Particular solutions in a convex quadrilateral

The vertices are A(2, 0), B(6, 1), C(3, 2) and D(0, 1), anticlockwise. Enclose the lowest eigenvalues of the continuum −∇² with hard walls.

Bounds are rounded outwards (lower ones down, upper ones up), and the relative error ε is rounded up.

In polar coordinates about a corner, with θ = 0 on the next side and continuous across the polygon, write [ν] = J_ν(2.19r) sin νθ. If ν is a multiple of 180°/angle, this vanishes on both adjacent sides. The sum u of the terms below solves −∇²u = 2.19²u exactly, and is fitted to be small on the walls. Every fit starts from an accurate finite-element estimate of the level.

corner | angle | terms | r, θ at (2.6, 1) | value there
A | 139.40° | 0.68[1.291] + 0.56[2.583] + 0.24[3.874] − 0.04[5.165] + 0.19[6.456] + 0.15[7.748] | 1.166, 45.0° | 0.46541
B | 32.47° | −0.32[5.543] | 3.400, 18.4° | −0.10919
C | 143.13° | 1.17[1.258] + 0.41[2.515] + 0.43[3.773] − 0.3[5.030] − 0.22[6.288] + 0.77[7.546] | 1.077, 49.8° | 0.66271
D | 45° | −0.05[4] | 2.600, 26.6° | −0.01858

side | u at its midpoint, corner by corner | proved bound on its size along the side
AB | −0.019 + 0.012 = −0.007 | 0.036
BC | −0.030 + 0.009 = −0.021 | 0.025
CD | −0.054 + 0.033 = −0.021 | 0.025
DA | 0.058 − 0.063 = −0.005 | 0.031

On the disc of radius 0.8 about (2.6, 1), the angular mean of u is 1.0004 J₀(2.19r), whose square integrates to 1.0004²π×0.8²(J₀² + J₁²), with J₀ = 0.3679 and J₁ = 0.5802 at the rim. So ‖u‖ ≥ 0.974. Then ε = (wall maximum)√area/‖u‖ ≤ 0.036√6/0.974 ≤ 0.091, and Moler–Payne puts a level between 2.19²/(1 ± ε), in [4.39, 5.28]. It is λ₁, since finite elements prove λ₂ ≥ 7.85. Longer sums, with the wavenumber refitted, give:

terms | relative error ε | lower | upper | time
16 | 0.048 | 4.52 | 4.98 | 90 ms
24 | 0.0031 | 4.804 | 4.834 | 0.1 s
32 | 5.1×10⁻⁵ | 4.81872 | 4.81922 | 0.2 s
40 | 9.1×10⁻⁶ | 4.818926 | 4.819015 | 0.2 s
48 | 2.4×10⁻⁶ | 4.818959 | 4.818983 | 0.2 s

With one corner left out and all 32 terms placed at the others, ε is 0.023 without C (ν = 1.258), 0.017 without A (ν = 1.291), 0.0024 without D (ν = 4) and 0.00012 without B (ν = 5.543).

Higher levels are enclosed in the same way, and numbered by finite-element bounds on their neighbours.

level | the one before ≤ | the next ≥ | ε, 48 terms | enclosure
2 | 4.82 | 11.5 | 1.5×10⁻⁵ | 7.91739 to 7.91764
3 | 7.92 | 15.2 | 1.3×10⁻⁵ | 11.71947 to 11.71978
4 | 11.8 | 16.4 | 0.00015 | 15.5205 to 15.5253